Casimir bounds for a Heisenberg magnet in a field on the complete bipartite graph of 2 + 3 sites

Site i has spin sᵢ and spin vector Sᵢ (ħ = 1). Enclose the lowest eigenvalue E₀ of
  (a) H = S₁·S₃ + S₁·S₄ + S₁·S₅ + S₂·S₃ + S₂·S₄ + S₂·S₅ − (7/2)Σᵢ Sᵢᶻ, with all spins 1
  (b) H = S₁·S₃ + S₁·S₄ + S₁·S₅ + S₂·S₃ + S₂·S₄ + S₂·S₅ − (3/2)Σᵢ Sᵢᶻ, with all spins 1/2

Bounds are rounded outwards (lower ones down, upper ones up).

(a) Giving each term its own lowest eigenvalue, E₀ ≥ −59/2. Larger blocks can do better, and the addition of angular momenta solves some of them.

Two groups of sites whose spins add up to p and q have, at total spin S, a scalar product of at least [S(S+1) − p(p+1) − q(q+1)]/2. When a block's field μ equals one of its allowed values of S, S(S+1)/2 − μS is least there. Allowing single bonds to take shares of the field, write H as the sum of the left sides in
  −S₃ᶻ ≥ −1
  (3/2)(−S₄ᶻ) ≥ −3/2
  −S₅ᶻ ≥ −1
  (1/2)[S₁·S₃ − (S₁ + S₃)ᶻ] ≥ (1/2)[(2 − 2·2)/2 − 1] = −1
  (1/2)[S₁·S₃ − 2(S₁ + S₃)ᶻ] ≥ (1/2)[(6 − 2·2)/2 − 4] = −3/2
  S₁·S₄ − (S₁ + S₄)ᶻ ≥ (2 − 2·2)/2 − 1 = −2
  S₁·S₅ − (S₁ + S₅)ᶻ ≥ −2
  S₂·S₃ − (S₂ + S₃)ᶻ ≥ −2
  S₂·S₄ − (S₂ + S₄)ᶻ ≥ −2
  (1/2)[S₂·S₅ − (S₂ + S₅)ᶻ] ≥ −1
  (1/2)[S₂·S₅ − 2(S₂ + S₅)ᶻ] ≥ −3/2
The shared terms add up: −1 − 1/2 − (1/2)·2 − 1 = −7/2 for S₃ᶻ; −3/2 − 1 − 1 = −7/2 for S₄ᶻ; −1 − 1 − 1/2 − (1/2)·2 = −7/2 for S₅ᶻ, S₂ᶻ; 1/2 + 1/2 = 1 for S₁·S₃, S₂·S₅; −1/2 − (1/2)·2 − 1 − 1 = −7/2 for S₁ᶻ. So E₀ ≥ −33/2 = −16.5.

Allowing stars (a site with some of its neighbours), write H as the sum of the left sides in
  (1/2)[S₂·S₅ − (S₂ + S₅)ᶻ] ≥ −1
  (1/4)[S₁·(S₃ + S₄) − 2(S₁ + S₃ + S₄)ᶻ] ≥ (1/4)[(6 − 2 − 6)/2 − 4] = −5/4
  (1/2)[S₁·(S₃ + S₅) − 2(S₁ + S₃ + S₅)ᶻ] ≥ (1/2)[(6 − 2 − 6)/2 − 4] = −5/2
  (1/2)[S₁·(S₄ + S₅) − 2(S₁ + S₄ + S₅)ᶻ] ≥ −5/2
  (1/2)[S₂·(S₃ + S₄) − 2(S₂ + S₃ + S₄)ᶻ] ≥ −5/2
  (1/4)[S₂·(S₃ + S₅) − 2(S₂ + S₃ + S₅)ᶻ] ≥ −5/4
  (1/4)[S₂·(S₄ + S₅) − 2(S₂ + S₄ + S₅)ᶻ] ≥ −5/4
  (1/4)[S₃·(S₁ + S₂) − 2(S₁ + S₂ + S₃)ᶻ] ≥ −5/4
  (1/4)[S₄·(S₁ + S₂) − 2(S₁ + S₂ + S₄)ᶻ] ≥ −5/4
Here 1/2 + 1/4 + 1/4 = 1 for S₂·S₅, S₂·S₃, S₂·S₄; −1/2 − (1/2)·2 − (1/4)·2 − (1/4)·2 − (1/4)·2 − (1/4)·2 = −7/2 for S₂ᶻ; −1/2 − (1/2)·2 − (1/2)·2 − (1/4)·2 − (1/4)·2 = −7/2 for S₅ᶻ; 1/4 + 1/2 + 1/4 = 1 for S₁·S₃, S₁·S₄; −(1/4)·2 − (1/2)·2 − (1/2)·2 − (1/4)·2 − (1/4)·2 = −7/2 for S₁ᶻ, S₃ᶻ, S₄ᶻ; 1/2 + 1/2 = 1 for S₁·S₅. So E₀ ≥ −59/4 = −14.75.

Allowing bipartite blocks (two groups with every bond between them), write H as the sum of the left sides in
  (1/2)[(S₁ + S₂)·(S₃ + S₄ + S₅) − 3(S₁ + S₂ + S₃ + S₄ + S₅)ᶻ] ≥ (1/2)[(12 − 6 − 12)/2 − 9] = −6
  (1/2)[(S₁ + S₂)·(S₃ + S₄ + S₅) − 4(S₁ + S₂ + S₃ + S₄ + S₅)ᶻ] ≥ (1/2)[(20 − 6 − 12)/2 − 16] = −15/2
Here 1/2 + 1/2 = 1 for S₁·S₃, S₁·S₄, S₁·S₅, S₂·S₃, S₂·S₄, S₂·S₅; −(1/2)·3 − (1/2)·4 = −7/2 for S₁ᶻ, S₂ᶻ, S₃ᶻ, S₄ᶻ, S₅ᶻ. So E₀ ≥ −27/2 = −13.5.

For an upper bound, take the state with
  S₃ + S₄ + S₅ (spin 3) and S₁ + S₂ (spin 2) coupled to spin 3 up, with scalar product −3 and ⟨S₁ᶻ⟩ = ⟨S₂ᶻ⟩ = 3/8, ⟨S₃ᶻ⟩ = ⟨S₄ᶻ⟩ = ⟨S₅ᶻ⟩ = 3/4
In a group of sites at its largest spin p, Sᵢ acts as sᵢ/p times the group's spin, and an inner bond gives sᵢsⱼ. The moments follow from a rule: if spins p and q are coupled to total spin S with Sᶻ = S, the first has the mean z component [S(S+1) + p(p+1) − q(q+1)]/(2S + 2). This gives ⟨H⟩ = −1/2 − 1/2 − 1/2 − 1/2 − 1/2 − 1/2 − (7/2)·3 = −27/2 = −13.5. The bounds meet, so E₀ = −27/2 = −13.5.

(b) Term by term, E₀ ≥ −33/4.

If the spins of two groups of sites add up to p ≥ q, the scalar product of their spin vectors is at least −q(p + 1). Allowing single bonds to take shares of the field, write H as the sum of the left sides in
  (3/2)(−S₅ᶻ) ≥ −3/4
  S₁·S₃ − (S₁ + S₃)ᶻ ≥ (2 − 2·(3/4))/2 − 1 = −3/4
  (1/2)S₁·S₄ ≥ −(1/2)·(1/2)·(3/2) = −3/8
  (1/2)[S₁·S₄ − (S₁ + S₄)ᶻ] ≥ (1/2)[(2 − 2·(3/4))/2 − 1] = −3/8
  S₁·S₅ ≥ −(1/2)·(3/2) = −3/4
  (1/2)S₂·S₃ ≥ −3/8
  (1/2)[S₂·S₃ − (S₂ + S₃)ᶻ] ≥ −3/8
  S₂·S₄ − (S₂ + S₄)ᶻ ≥ −3/4
  S₂·S₅ ≥ −3/4
Here −1 − 1/2 = −3/2 for S₁ᶻ, S₃ᶻ; 1/2 + 1/2 = 1 for S₁·S₄, S₂·S₃; −1/2 − 1 = −3/2 for S₄ᶻ, S₂ᶻ. So E₀ ≥ −21/4 = −5.25.

Allowing stars, write H as the sum of the left sides in
  (4/15)[S₁·S₃ − (S₁ + S₃)ᶻ] ≥ (4/15)[(2 − 2·(3/4))/2 − 1] = −1/5
  (1/3)[S₁·S₅ − (S₁ + S₅)ᶻ] ≥ (1/3)[(2 − 2·(3/4))/2 − 1] = −1/4
  (7/30)[S₂·S₃ − (S₂ + S₃)ᶻ] ≥ (7/30)[(2 − 2·(3/4))/2 − 1] = −7/40
  (1/2)[S₂·S₄ − (S₂ + S₄)ᶻ] ≥ −3/8
  (1/6)[S₂·S₅ − (S₂ + S₅)ᶻ] ≥ (1/6)[(2 − 2·(3/4))/2 − 1] = −1/8
  (1/3)[S₁·(S₃ + S₄) − (3/2)(S₁ + S₃ + S₄)ᶻ] ≥ (1/3)[(15/4 − 3/4 − 2)/2 − 9/4] = −7/12
  (4/15)[S₁·(S₄ + S₅) − (3/2)(S₁ + S₄ + S₅)ᶻ] ≥ (4/15)[(15/4 − 3/4 − 2)/2 − 9/4] = −7/15
  (2/5)S₁·(S₃ + S₄ + S₅) ≥ −(2/5)·(1/2)·(5/2) = −1/2
  (1/3)[S₂·(S₃ + S₅) − (3/2)(S₂ + S₃ + S₅)ᶻ] ≥ −7/12
  (1/15)[S₂·(S₄ + S₅) − (3/2)(S₂ + S₄ + S₅)ᶻ] ≥ (1/15)[(15/4 − 3/4 − 2)/2 − 9/4] = −7/60
  (13/30)S₂·(S₃ + S₄ + S₅) ≥ −(13/30)·(1/2)·(5/2) = −13/24
Here 4/15 + 1/3 + 2/5 = 1 for S₁·S₃; −4/15 − 1/3 − (1/3)·(3/2) − (4/15)·(3/2) = −3/2 for S₁ᶻ; −4/15 − 7/30 − (1/3)·(3/2) − (1/3)·(3/2) = −3/2 for S₃ᶻ; 1/3 + 4/15 + 2/5 = 1 for S₁·S₅, S₁·S₄; −1/3 − 1/6 − (4/15)·(3/2) − (1/3)·(3/2) − (1/15)·(3/2) = −3/2 for S₅ᶻ; 7/30 + 1/3 + 13/30 = 1 for S₂·S₃; −7/30 − 1/2 − 1/6 − (1/3)·(3/2) − (1/15)·(3/2) = −3/2 for S₂ᶻ; 1/2 + 1/15 + 13/30 = 1 for S₂·S₄; −1/2 − (1/3)·(3/2) − (4/15)·(3/2) − (1/15)·(3/2) = −3/2 for S₄ᶻ; 1/6 + 1/3 + 1/15 + 13/30 = 1 for S₂·S₅. So E₀ ≥ −47/12 ≥ −3.9167.

Allowing bipartite blocks, write H as the sum of the left sides in
  (S₁ + S₂)·(S₃ + S₄ + S₅) − (3/2)(S₁ + S₂ + S₃ + S₄ + S₅)ᶻ ≥ (15/4 − 2 − 15/4)/2 − 9/4 = −13/4
Here −1·(3/2) = −3/2 for S₁ᶻ, S₂ᶻ, S₃ᶻ, S₄ᶻ, S₅ᶻ. So E₀ ≥ −13/4 = −3.25.

For an upper bound, take the state with
  S₃ + S₄ + S₅ (spin 3/2) and S₁ + S₂ (spin 1) coupled to spin 3/2 up, with scalar product −1 and ⟨S₁ᶻ⟩ = ⟨S₂ᶻ⟩ = 1/5, ⟨S₃ᶻ⟩ = ⟨S₄ᶻ⟩ = ⟨S₅ᶻ⟩ = 11/30
This gives ⟨H⟩ = −1/6 − 1/6 − 1/6 − 1/6 − 1/6 − 1/6 − (3/2)·(3/2) = −13/4 = −3.25. The bounds meet, so E₀ = −13/4 = −3.25.